Quantum Max Cut on a tube of 4 stacked squares, with weights

On 16 qubits, hᵢⱼ = (1 − SWAPᵢⱼ)/2 projects on a singlet. Bound the top eigenvalue λ of Σ w hᵢⱼ over the 28 edges:
w = 3 on 1–2, 1–4, 6–10, 8–12, 13–14, 13–16
w = 2 on 5–6, 5–8, 5–9, 9–10, 9–12
w = 1 on 1–5, 2–3, 2–6, 3–4, 3–7, 4–8, 6–7, 7–8, 7–11, 9–13, 10–11, 10–14, 11–12, 11–15, 12–16, 14–15, 15–16

Bounds are rounded outwards (lower ones down, upper ones up). Percentages come from the printed bounds, and the share of λ that the matching achieves is rounded down.

Any state's score bounds λ from below. A maximum cut, {1,3,6,8,9,11,14,16} | {2,4,5,7,10,12,13,15}, takes every edge, and scores 45/2 as a product state. Singlets on the matching 1–4, 2–3, 5–9, 6–10, 7–11, 8–12, 13–16, 14–15 leave 1/4 on the other edges, and score 17 + 28/4 = 24.

From above, a star of d edges has Σh ≤ (d+1)/2, so the positive parts of 2⟨h⟩ − 1 form a fractional matching. Its dual, yᵢ + yⱼ ≥ w with y = 3 on {1,13}, 2 on {5,10,12} and 1 on {3,6,8,11,15} (0 elsewhere), gives λ ≤ (45 + 17)/2 = 31.

Squares of Hermitian operators are nonnegative, and expand by h² = h and {hᵢⱼ, hᵢₖ} = (hᵢⱼ + hᵢₖ − hⱼₖ)/2. Images are under the 4 symmetries generated by (2 4)(6 8)(10 12)(14 16) and (1 13)(2 14)(3 15)(4 16)(5 9)(6 10)(7 11)(8 12).
  (5 − 3(h₁,₂ + h₁,₄) − h₁,₅)² = 25 − 15(h₁,₂ + h₁,₄) − 6h₁,₅ − 4.5h₂,₄ − 1.5(h₂,₅ + h₄,₅), weight 46, 2 images
  (7 − 4(h₁,₂ + h₂,₃) − 2h₂,₆)² = 49 − 28(h₁,₂ + h₂,₃) − 16h₂,₆ − 8h₁,₃ − 4(h₁,₆ + h₃,₆), weight 5, 4 images
  (2 − (h₂,₃ + h₃,₄ + h₃,₇))² = 4 − 2(h₂,₃ + h₃,₄ + h₃,₇) − 0.5(h₂,₄ + h₂,₇ + h₄,₇), weight 69, 2 images
  (2 − (h₅,₆ + h₅,₈ + h₅,₉))² = 4 − 2(h₅,₆ + h₅,₈ + h₅,₉) − 0.5(h₆,₈ + h₆,₉ + h₈,₉), weight 137, 2 images
  (8 − 2(h₂,₆ + h₆,₇) − 3h₅,₆ − 5h₆,₁₀)² = 64 − 18(h₂,₆ + h₆,₇) − 25.5h₅,₆ − 37.5h₆,₁₀ − 3(h₂,₅ + h₅,₇) − 2h₂,₇ − 5(h₂,₁₀ + h₇,₁₀) − 7.5h₅,₁₀, weight 11, 4 images
  (4 − 2(h₃,₇ + h₇,₁₁) − (h₆,₇ + h₇,₈))² = 16 − 8(h₃,₇ + h₇,₁₁) − 4.5(h₆,₇ + h₇,₈) − (h₃,₆ + h₃,₈ + h₆,₁₁ + h₈,₁₁) − 2h₃,₁₁ − 0.5h₆,₈, weight 17, 2 images
The weighted sum is ≥ 0, with constant 2×46×25 + 4×5×49 + 2×69×4 + 2×137×4 + 4×11×64 + 2×17×16 = 8288. Dropping non-edges, each coefficient of −h should reach 277w:
  1–2, 1–4, 13–14, 13–16: 46×15 + 5×28 = 830, short by 1 each
  1–5, 9–13: 46×6 = 276, short by 1 each
  2–3, 3–4, 14–15, 15–16: 5×28 + 69×2 = 278
  2–6, 4–8, 10–14, 12–16: 5×16 + 11×18 = 278
  3–7, 11–15: 69×2 + 17×8 = 274, short by 3 each
  5–6, 5–8, 9–10, 9–12: 137×2 + 11×25.5 = 554.5
  5–9: 2×137×2 = 548, short by 6
  6–7, 7–8, 10–11, 11–12: 11×18 + 17×4.5 = 274.5, short by 2.5 each
  6–10, 8–12: 2×11×37.5 = 825, short by 6 each
  7–11: 2×17×8 = 272, short by 5
Since h ≤ 1, λ ≤ (8288 + 45)/277 < 30.0831.

Diagonalization certifies 28.7806 ≤ λ ≤ 28.7807. Measured from the lower end, the stars are 7.7% off and these squares 4.5%. At level k of a hierarchy, a semidefinite program finds the best sum of squares of degree-k polynomials in Paulis or swaps:
  Pauli level 1 (42 moments): λ ≤ 45.0001, 56% off
  swap level 1 (1534 moments, 2 s): λ ≤ 28.9836, 0.71% off
  Pauli level 2 (1534 moments, 3 s): λ ≤ 28.8996, 0.41% off

Uncertified ⟨h⟩ at swap level 1 (in brackets, the top eigenstate), for one edge of each symmetry class: 0.74 (0.74) on 1–2, 0.42 (0.40) on 1–5, 0.68 (0.68) on 2–3, 0.48 (0.44) on 2–6, 0.58 (0.57) on 3–7, 0.61 (0.60) on 5–6, 0.69 (0.69) on 5–9, 0.52 (0.52) on 6–7, 0.74 (0.75) on 6–10, 0.73 (0.70) on 7–11.

By the printed squares alone, the matching achieves 24/30.0831 ≥ 79.7% of λ.